A renormalized lower bound for the spin-1 XX chain with a field along z

Each site n ∈ ℤ has a spin Sₙ of length 1 (ħ = 1), and

H = Σₙ [−(SˣₙSˣₙ₊₁ + SʸₙSʸₙ₊₁) − Sᶻₙ].

Bound the ground-state energy per site, e, by consistent marginals that a matrix-product tensor compresses.

Bounds are rounded outwards (lower ones down, upper ones up). Gaps come from the printed numbers.

Take the matrix-product state with A(+) = [[10, 4], [−4, 5]], A(0) = [[−9, 3], [−3, −4]] and A(−) = [[3, −3], [3, −2]]. On the entries 11, 12, 22 of a symmetric M, its transfer map M → ΣAMAᵀ is [[190, 8, 34], [−4, 46, 14], [34, −28, 45]], with leading eigenvalue 197.57. Contracting with the left and right fixed points [[0.817, 0.005], [0.005, 0.183]] and [[0.817, −0.005], [−0.005, 0.183]] (shown rounded) gives ⟨SˣₙSˣₙ₊₁ + SʸₙSʸₙ₊₁⟩ = 0.86359 and ⟨Sᶻₙ⟩ = 0.45376, so e ≤ −1.3173. Bond dimension χ = 48 gives e ≤ −1.3265. The best product state found has −1.2500, which puts the correlation energy at about 0.0765. Gaps to −1.3265, in brackets below, are fractions of that.

Minimizing the energy over density matrices of a window whose left and right marginals agree gives e ≥ −1.50001 on 2 sites (227%), −1.413 on 3 (113%), −1.367 on 4 (53%) and −1.357 on 5 (40%), the last in 0.3 s.

Beyond four sites, keep only ω = (1⊗W⊗1)ρ(1⊗W⊗1)ᵀ, of side 9χ², where W sends the inner spins to the product of their matrices: ++ → [[84, 60], [−60, 9]], +0 → [[−102, 14], [21, −32]], +− → [[42, −38], [3, 2]], 0+ → [[−102, −21], [−14, −32]], 00 → [[72, −39], [39, 7]], 0− → [[−18, 21], [−21, 17]], −+ → [[42, −3], [38, 2]], −0 → [[−18, 21], [−21, 17]], −− → [[0, −3], [3, −5]], and so on. If R and L multiply in one more spin's matrix on the right and on the left, the next length's ω′ ⪰ 0 has tr_right ω′ = (1⊗R)ω(1⊗R)ᵀ and tr_left ω′ = (L⊗1)ω(L⊗1)ᵀ. The state is also averaged over rotations about z, which the four-site ρ must respect. The true state meets all these conditions whatever the tensor, so each entry below is a lower bound on e. A column ends when it stalls, closes the gap or grows costly.

sites | side of ρ | the tensor above | a χ = 3 tensor with energy −1.3243
6 | 729 | −1.346 (25%), 0.3 s | −1.344 (23%), 1 s
8 | 6561 | −1.340 (18%), 0.4 s | −1.337 (14%), 3 s
12 | 3¹² | −1.3353 (12%), 0.7 s | −1.3321 (7.3%), 9 s
16 | 3¹⁶ | −1.3343 (10%), 0.9 s | −1.3303 (5.0%), 15 s
24 | 3²⁴ | −1.3339 (9.7%), 1 s | −1.3293 (3.7%), 24 s
32 | 3³² | −1.3339 (9.7%), 2 s | not run

Compression leaves a gap of 0.0028 at best in this table, 11 times smaller than the 0.0305 of five full sites. A random χ = 2 tensor gives −1.345 (24%) on 12 sites. Altogether −1.3293 ≤ e ≤ −1.3265. The lower bound comes from the table's entry for 24 sites and χ = 3, and the upper from the state with χ = 48, by separate certificates that are not printed.

uncertified mean | optimum on 24 sites, χ = 3 | a trial state of large χ
SˣₙSˣₙ₊₁ + SʸₙSʸₙ₊₁ | 0.9017 | 0.8976
Sᶻₙ | 0.4275 | 0.4290